Relaxation rate of a birth–death process with pairwise autocatalysis

A count n = 0, 1, 2, … rises by one at rate b(n) = 0.5 + 2n + 0.25n(n − 1) (inflow + division + pairwise autocatalysis) and falls by one at rate d(n) = 0.5n(n + 5) + 3n²/(n² + 25) (recombination with an excess partner + sigmoidal predation). Bound the generator's gap Δ, with no cut-off on n.

Bounds are rounded outwards (lower ones down, upper ones up), and the constant B in Hardy's inequality is rounded up. Percentages come from the printed bounds.

For any observable f, the differences f(n+1) − f(n) decay under a tridiagonal matrix whose row n is −d(n), a(n) = b(n) + d(n+1), −b(n+1). Constants drop out, so its lowest level is Δ. A positive trial vector with successive ratios v(n) gives Chen's Barta-type bound Δ ≥ inf κ(n), κ = a(n) − d(n)/v(n−1) − b(n+1)v(n).
With v = 1, κ = (n⁵ + 4n⁴ + 55n³ + 152n² + 1050n + 1450)/[2(n² + 25)(n² + 2n + 26)], and runs 29/26, 1.80, 2.38, 2.88, 273/82, 230/61, …. Its least value is at n = 0, so Δ ≥ 29/26.

From π(n+1)/π(n) = b(n)/d(n+1), the equilibrium π runs 0.799, 0.128, 0.043, 0.017, 0.0071, 0.0031, …, with median 0. Hardy's inequality gives Δ ≥ 1/(4B), where B is the largest product of a tail's probability and the resistance Σ1/(πb) between it and the median. From the unrounded π, the largest is 0.2010 × 2.503 for n ≥ 1. So Δ ≥ 1/(4 × 0.504) ≥ 0.496.

To force κ ≥ x, take p(n) = b(n+1)v(n) from the pivots p(n) = a(n) − x − b(n)d(n)/p(n−1). Long values of b, d and a are shown to five digits, but used unrounded:
n | b | d | a | p at x = 1.78, rounded down | at 1.79, up
0 | 0.5 | 0 | 47/13 | 1.835 | 1.826
1 | 2.5 | 81/26 | 575/58 | 3.889 | 3.859
2 | 5 | 215/29 | 605/34 | 6.482 | 6.399
3 | 8 | 435/34 | 1114/41 | 9.6 | 9.386
4 | 11.5 | 786/41 | 38 | 13.25 | 12.73
5 | 15.5 | 26.5 | 6133/122 | 17.49 | 16.22
6 | 20 | 2121/61 | 4735/74 | 22.44 | 19.33
7 | 25 | 3255/74 | 7045/89 | 28.37 | 20.48
8 | 30.5 | 4820/89 | 5077/53 | 35.78 | 13.35
9 | 36.5 | 6921/106 | 113.9 | 45.51 | −66.4
10 | 43 | 77.4 | 133.49 | – | –
As p(9) ≥ b(10), continue with v = 1. Then κ(10 + j) − 1.78 ≥ (25j⁵ + 1261j⁴ + 26637j³ + 291771j² + 1660120j + 3929500)/[50(j² + 22j + 146)(j² + 20j + 125)] ≥ 0, so Δ ≥ 1.78. The pivot −66.4 shows that a finite block has a level at or below 1.79, so Δ ≤ 1.79.

The same two tests, with x optimized:
pivots kept | tail v | Δ ≥ | Δ ≤ | width over the best upper bound | seconds
3 | 1 | 1.57 | 2.17 | 34% | 0.1
5 | 1 | 1.731 | 1.90 | 9.5% | 0.1
8 | 1 | 1.7769 | 1.800 | 1.3% | 0.1
11 | 1 | 1.78209 | 1.7851 | 0.17% | 0.1
14 | 1 | 1.78267 | 1.78307 | 0.022% | 0.1
16 | 1 | 1.78272 | 1.78283 | 0.0062% | 0.1
19 | 1 | 1.78274 | 1.78276 | 0.0011% | 0.1

So 1.78274 ≤ Δ ≤ 1.78276, a width of 0.0011% of the upper bound. Hardy reaches 28% of that bound, and v = 1 reaches 63%. The test function n has ⟨b⟩/Var n ≈ 1.26/0.659, about 1.07 times that bound (uncertified).